Bounds from concavity in the t–J model on a chain with triangles, four-rings and four sites per cell at n = 1/4

Spin-½ electrons move on an infinite one-dimensional lattice with sites A, B, C and D in each cell, and the operators c are projected so that no site is doubly occupied. Each cell's bonds, with the far end's cell offset in brackets, are of five types:
  α: A–B
  β: A–C, A–C(1)
  γ: B–D, B–D(1)
  δ: C–D
  ζ: B–B(1)
Coordination numbers are 3 for A, C and D, and 5 for B.

  H = Σ_bonds [−t T_ij + J(S_i·S_j − (1/4) n_i n_j)],

with T_ij = Σ_σ (c†_iσ c_jσ + h.c.), n_i = n_i↑ + n_i↓ and S_i the spin at i. Here t = −1 and J = 2. There are n = 1/4 electrons per site, or 1 per cell, and e is the ground-state energy per site. What do energy bounds at other values of J prove about w = ⟨∂H/∂J⟩ per site, in any ground state at J = 2?

Bounds on e and w are rounded outwards (lower ones down, upper ones up), and a tiny safety margin can shift even round values. Gaps come from the printed numbers.

Here w = 0.25⟨S_i·S_j on α bonds⟩ − 0.0625⟨n_i n_j on α bonds⟩ + 0.5⟨S_i·S_j on β bonds⟩ − 0.125⟨n_i n_j on β bonds⟩ + 0.5⟨S_i·S_j on γ bonds⟩ − 0.125⟨n_i n_j on γ bonds⟩ + 0.25⟨S_i·S_j on δ bonds⟩ − 0.0625⟨n_i n_j on δ bonds⟩ + 0.25⟨S_i·S_j on ζ bonds⟩ − 0.0625⟨n_i n_j on ζ bonds⟩, averaged over equivalent terms. The ground state at J = 2 is a trial state at any other J, so e(J) ≤ e(2) + (J − 2)w. A lower bound at a larger J therefore limits w from below, and one at a smaller J from above.

Lower bounds come from Anderson's argument. In a symmetry-averaged state equivalent terms have equal means, so one cell of H − μ Σ n_i has the same mean as any cluster operator h with the same total coefficient for each type of term. That mean is at least the lowest level of h over all particle numbers. The coefficients are optimized on the sites A0 B0 B1 C1 D1, and then on A0 B0 A1 B1 C1 D1 A2 B2 C2 D2, there with T_ij and S_i·S_j allowed on further pairs, in 5 s a point. Sites are named by position, so B1 is site B of cell 1. Upper bounds are from matrix-product states of bond dimension up to 56. The gap between the two is given relative to the energy that the upper bound gains over uncorrelated sites, filled at random.

At J = 2, with sites numbered from 1 as listed, the coefficients on five sites, at μ = −3.07, round to
  h = T_12 + 2 T_14 + 0.91 T_25 + 1.09 T_35 + T_45 + T_23 + 2 S_1·S_2 + 4 S_1·S_4 + 1.76 S_2·S_5 + 2.24 S_3·S_5 + 2 S_4·S_5 + 2 S_2·S_3 − 0.5 n_1 n_2 − n_1 n_4 − 0.18 n_2 n_5 − 0.82 n_3 n_5 − 0.5 n_4 n_5 − 0.5 n_2 n_3 + 3.07 n_1 + 1.38 n_2 + 1.69 n_3 + 3.07 n_4 + 3.07 n_5.
With 0, 1, 2, … electrons the lowest levels are about 0.000, −0.0003, 0.001, 0.56, 1.42, 3.66. The proved minimum gives e ≥ [−0.0003 − 3.07]/4 ≥ −0.7676. A separate certificate, not shown, has less rounded coefficients, and its own minimum over all particle numbers gives −0.7673.

At J = 4, the coefficients on five sites, at μ = −4.692, round to
  h = T_12 + 2 T_14 + 0.787 T_25 + 1.213 T_35 + T_45 + T_23 + 4 S_1·S_2 + 8 S_1·S_4 + 5.94 S_2·S_5 + 2.06 S_3·S_5 + 4 S_4·S_5 + 4 S_2·S_3 − n_1 n_2 − 2 n_1 n_4 + 3.278 n_2 n_5 − 5.278 n_3 n_5 − n_4 n_5 − n_2 n_3 + 4.692 n_1 + 0.726 n_2 + 3.966 n_3 + 4.692 n_4 + 4.692 n_5.
The levels are about 0.000, 0.11, −0.0004, 0.28, −0.001, −0.001. The proved minimum gives e ≥ [−0.0011 − 4.692]/4 ≥ −1.1733.

The table's other lower bounds, including all those on 10 sites, come from separate certificates that are not shown. Unless stated otherwise, what follows uses the better lower bound in each row.
J | lower bound, 5 sites | lower bound, 10 sites | upper bound | uncorrelated sites | gap
0 | −0.6805 | −0.6236 | – | – | –
0.5 | −0.6805 | −0.6236 | – | – | –
1 | −0.6805 | −0.6300 | −0.6211 | −0.0273 | 1.5%
1.5 | −0.7083 | −0.6601 | – | – | –
2 | −0.7673 | −0.7017 | −0.6829 | −0.0547 | 3.0%
3 | −0.9563 | −0.8104 | – | – | –
4 | −1.1733 | −0.9942 | −0.8963 | −0.1094 | 12%
6 | −1.7136 | −1.4913 | – | – | –
8 | −2.2599 | −1.9884 | – | – | –

The chords from J = 2 are:
  to 0: w ≤ (−0.6829 + 0.6236)/2 ≤ −0.029
  to 0.5: w ≤ (−0.6829 + 0.6236)/1.5 ≤ −0.039
  to 1: w ≤ (−0.6829 + 0.6300) ≤ −0.052
  to 1.5: w ≤ (−0.6829 + 0.6601)/0.5 ≤ −0.045
  to 3: w ≥ (−0.8104 + 0.6829) ≥ −0.128
  to 4: w ≥ (−0.9942 + 0.6829)/2 ≥ −0.156
  to 6: w ≥ (−1.4913 + 0.6829)/4 ≥ −0.203
  to 8: w ≥ (−1.9884 + 0.6829)/6 ≥ −0.218
So −0.128 ≤ w ≤ −0.052, from J = 3 and 1. The trial state has −0.075 (uncertified). With five sites the range is −0.246 to −0.002. The short chord to 1.5 is not the best, and over so small a step the gap 0.0188 amounts to 0.038 in w.

At J = 1 the best chords go to 1.5 and 0: w ≥ (−0.6601 + 0.6211)/0.5 ≥ −0.078 and w ≤ (−0.6211 + 0.6236) ≤ 0.003, against −0.046 in the trial state.
At J = 4 the best chords go to 8 and 2: w ≥ (−1.9884 + 0.8963)/4 ≥ −0.274 and w ≤ (−0.8963 + 0.7017)/2 ≤ −0.097, against −0.133 in the trial state.
Thus w falls by at least 0.019 from J = 1 to 4. Concavity also fills in the table: e(2.5) is at least the average of −0.7017 and −0.8104, so at least −0.7561, and at most −0.6829 + 0.5 × (−0.052) ≤ −0.7089.